Lehmann's and Ritz's bounds from two functions for a hindered plane rotor

(a) A plane rotor has H = −d²/dθ² + V with V = (1/10) cos θ − (1/10) cos 3θ, on 2π-periodic functions and in units of its rotational constant. E₀ < E₁ < … are its levels among states odd in θ. Enclose E₀ and E₁ with 2 × 2 matrices.
(b) As in (a), with V = (1/5) cos θ − (1/10) cos 3θ.
(c) As in (a), with V = cos θ − (1/10) cos 3θ.

Bounds, including those on roots, are rounded outwards (lower ones down, upper ones up). Percentage gaps come from the rounded numbers as printed.

(a) Writing ψ = f(θ) sin θ turns H into −∇² + V on f, where ∇²f = f″ + 2f′ cot θ, with weight sin²θ, and V gains the constant 1. With c = cos θ ∈ [−1, 1] and the constant 1 included, V = −2c³/5 + 2c/5 + 1.

Without V, level n is n(n + 2). Since
  V − 4/5 = −2c³/5 + 2c/5 + 1/5 = (2/5)(c + 1/2)²(1 − c) + (1/10)(c + 1) ≥ 0
min–max gives E₂ ≥ 8 + 4/5 = 44/5.

Put K = H − 44/5, and take χ₁ = 1 and χ₂ = c. Then Kχ₁ = −2c³/5 + 2c/5 − 39/5 and Kχ₂ = −2c⁴/5 + 2c²/5 − 24c/5. Averaging over the normalized measure, ⟨cⁿ⁺²⟩/⟨cⁿ⟩ = (n + 1)/(n + 4) and odd moments vanish, so ⟨c²⟩ = 1/4, ⟨c⁴⟩ = 1/8, ⟨c⁶⟩ = 5/64 and ⟨c⁸⟩ = 7/128. Then
  A₁₁ = (χ₁, Kχ₁) = ⟨−2c³/5 + 2c/5 − 39/5⟩ = −39/5
  A₁₂ = (χ₁, Kχ₂) = ⟨−2c⁴/5 + 2c²/5 − 24c/5⟩ = −1/20 + 1/10 = 1/20
  A₂₂ = (χ₂, Kχ₂) = ⟨−2c⁵/5 + 2c³/5 − 24c²/5⟩ = −6/5
  B₁₁ = (Kχ₁, Kχ₁) = ⟨4c⁶/25 − 8c⁴/25 + 156c³/25 + 4c²/25 − 156c/25 + 1521/25⟩ = 1/80 − 1/25 + 1/25 + 1521/25 = 24341/400
  B₁₂ = (Kχ₁, Kχ₂) = ⟨4c⁷/25 − 8c⁵/25 + 126c⁴/25 + 4c³/25 − 126c²/25 + 936c/25⟩ = 63/100 − 63/50 = −63/100
  B₂₂ = (Kχ₂, Kχ₂) = ⟨4c⁸/25 − 8c⁶/25 + 96c⁵/25 + 4c⁴/25 − 96c³/25 + 576c²/25⟩ = 7/800 − 1/40 + 1/50 + 144/25 = 4611/800
and the overlaps are S = [[1, 0], [0, 1/4]]. A is negative definite, with determinant 3743/400.

Write E = 44/5 − s. Ritz's det(A + sS) = 0 is 100s² − 1260s + 3743 = 0, with roots of at least 7.80332 and 4.79667. Lehmann's det(B + sA) = 0 is 2994400s² − 37733520s + 112109343 = 0, with roots of at most 7.80366 and 4.79772. The latter is Ritz's method for 1/K on the vectors Kχ, and gives lower bounds on E₀ and E₁, since K has no third negative level.

So 0.99634 ≤ E₀ ≤ 0.99668 and 4.00228 ≤ E₁ ≤ 4.00333, gaps of 0.011% and 0.035% of the numerical spacing. The uncertified numerical values are 0.996503 and 4.002711.

(b) With c = cos θ ∈ [−1, 1] and the constant 1 included, V = −2c³/5 + c/2 + 1.

Without V, level n is n(n + 2). Since
  V − 3/4 = −2c³/5 + c/2 + 1/4 = (c + 5/8)²(1/2 − 2c/5) + (c/32 + 7/128) ≥ 0
min–max gives E₂ ≥ 8 + 3/4 = 35/4.

Put K = H − 35/4, and take χ₁ = 1 and χ₂ = c. Then Kχ₁ = −2c³/5 + c/2 − 31/4 and Kχ₂ = −2c⁴/5 + c²/2 − 19c/4. Averaging over the normalized measure, ⟨cⁿ⁺²⟩/⟨cⁿ⟩ = (n + 1)/(n + 4) and odd moments vanish, so ⟨c²⟩ = 1/4, ⟨c⁴⟩ = 1/8, ⟨c⁶⟩ = 5/64 and ⟨c⁸⟩ = 7/128. Then
  A₁₁ = (χ₁, Kχ₁) = ⟨−2c³/5 + c/2 − 31/4⟩ = −31/4
  A₁₂ = (χ₁, Kχ₂) = ⟨−2c⁴/5 + c²/2 − 19c/4⟩ = −1/20 + 1/8 = 3/40
  A₂₂ = (χ₂, Kχ₂) = ⟨−2c⁵/5 + c³/2 − 19c²/4⟩ = −19/16
  B₁₁ = (Kχ₁, Kχ₁) = ⟨4c⁶/25 − 2c⁴/5 + 31c³/5 + c²/4 − 31c/4 + 961/16⟩ = 1/80 − 1/20 + 1/16 + 961/16 = 4807/80
  B₁₂ = (Kχ₁, Kχ₂) = ⟨4c⁷/25 − 2c⁵/5 + 5c⁴ + c³/4 − 25c²/4 + 589c/16⟩ = 5/8 − 25/16 = −15/16
  B₂₂ = (Kχ₂, Kχ₂) = ⟨4c⁸/25 − 2c⁶/5 + 19c⁵/5 + c⁴/4 − 19c³/4 + 361c²/16⟩ = 7/800 − 1/32 + 1/32 + 361/64 = 9039/1600
and the overlaps are S = [[1, 0], [0, 1/4]]. A is negative definite, with determinant 3679/400.

Write E = 35/4 − s. Ritz's det(A + sS) = 0 is 100s² − 1250s + 3679 = 0, with roots of at least 7.75748 and 4.74251. Lehmann's det(B + sA) = 0 is 1177280s² − 14719480s + 43337973 = 0, with roots of at most 7.75781 and 4.74515.

So 0.99219 ≤ E₀ ≤ 0.99252 and 4.00485 ≤ E₁ ≤ 4.00749, gaps of 0.011% and 0.088% of the numerical spacing. The uncertified numerical values are 0.992349 and 4.005364.

(c) With c = cos θ ∈ [−1, 1] and the constant 1 included, V = −2c³/5 + 13c/10 + 1.

Without V, level n is n(n + 2). Since
  V − 1/10 = −2c³/5 + 13c/10 + 9/10 = (c + 1)[(c + 1)(4/5 − 2c/5) + 1/10] ≥ 0
min–max gives E₂ ≥ 8 + 1/10.

Put K = H − 81/10, and take χ₁ = 1 and χ₂ = c. Then Kχ₁ = −2c³/5 + 13c/10 − 71/10 and Kχ₂ = −2c⁴/5 + 13c²/10 − 41c/10. Averaging over the normalized measure, ⟨cⁿ⁺²⟩/⟨cⁿ⟩ = (n + 1)/(n + 4) and odd moments vanish, so ⟨c²⟩ = 1/4, ⟨c⁴⟩ = 1/8, ⟨c⁶⟩ = 5/64 and ⟨c⁸⟩ = 7/128. Then
  A₁₁ = (χ₁, Kχ₁) = ⟨−2c³/5 + 13c/10 − 71/10⟩ = −71/10
  A₁₂ = (χ₁, Kχ₂) = ⟨−2c⁴/5 + 13c²/10 − 41c/10⟩ = −1/20 + 13/40 = 11/40
  A₂₂ = (χ₂, Kχ₂) = ⟨−2c⁵/5 + 13c³/10 − 41c²/10⟩ = −41/40
  B₁₁ = (Kχ₁, Kχ₁) = ⟨4c⁶/25 − 26c⁴/25 + 142c³/25 + 169c²/100 − 923c/50 + 5041/100⟩ = 1/80 − 13/100 + 169/400 + 5041/100 = 10143/200
  B₁₂ = (Kχ₁, Kχ₂) = ⟨4c⁷/25 − 26c⁵/25 + 112c⁴/25 + 169c³/100 − 364c²/25 + 2911c/100⟩ = 14/25 − 91/25 = −77/25
  B₂₂ = (Kχ₂, Kχ₂) = ⟨4c⁸/25 − 26c⁶/25 + 82c⁵/25 + 169c⁴/100 − 533c³/50 + 1681c²/100⟩ = 7/800 − 13/160 + 169/800 + 1681/400 = 3473/800
and the overlaps are S = [[1, 0], [0, 1/4]]. A is negative definite, with determinant 11523/1600.

Write E = 81/10 − s. Ritz's det(A + sS) = 0 is 400s² − 4480s + 11523 = 0, with roots of at least 7.19765 and 4.00234. Lehmann's det(B + sA) = 0 is 230460s² − 2595576s + 6741763 = 0, with roots of at most 7.19909 and 4.06351.

So 0.90091 ≤ E₀ ≤ 0.90235 and 4.03649 ≤ E₁ ≤ 4.09766, gaps of 0.046% and 1.9% of the numerical spacing. The uncertified numerical values are 0.901262 and 4.048340.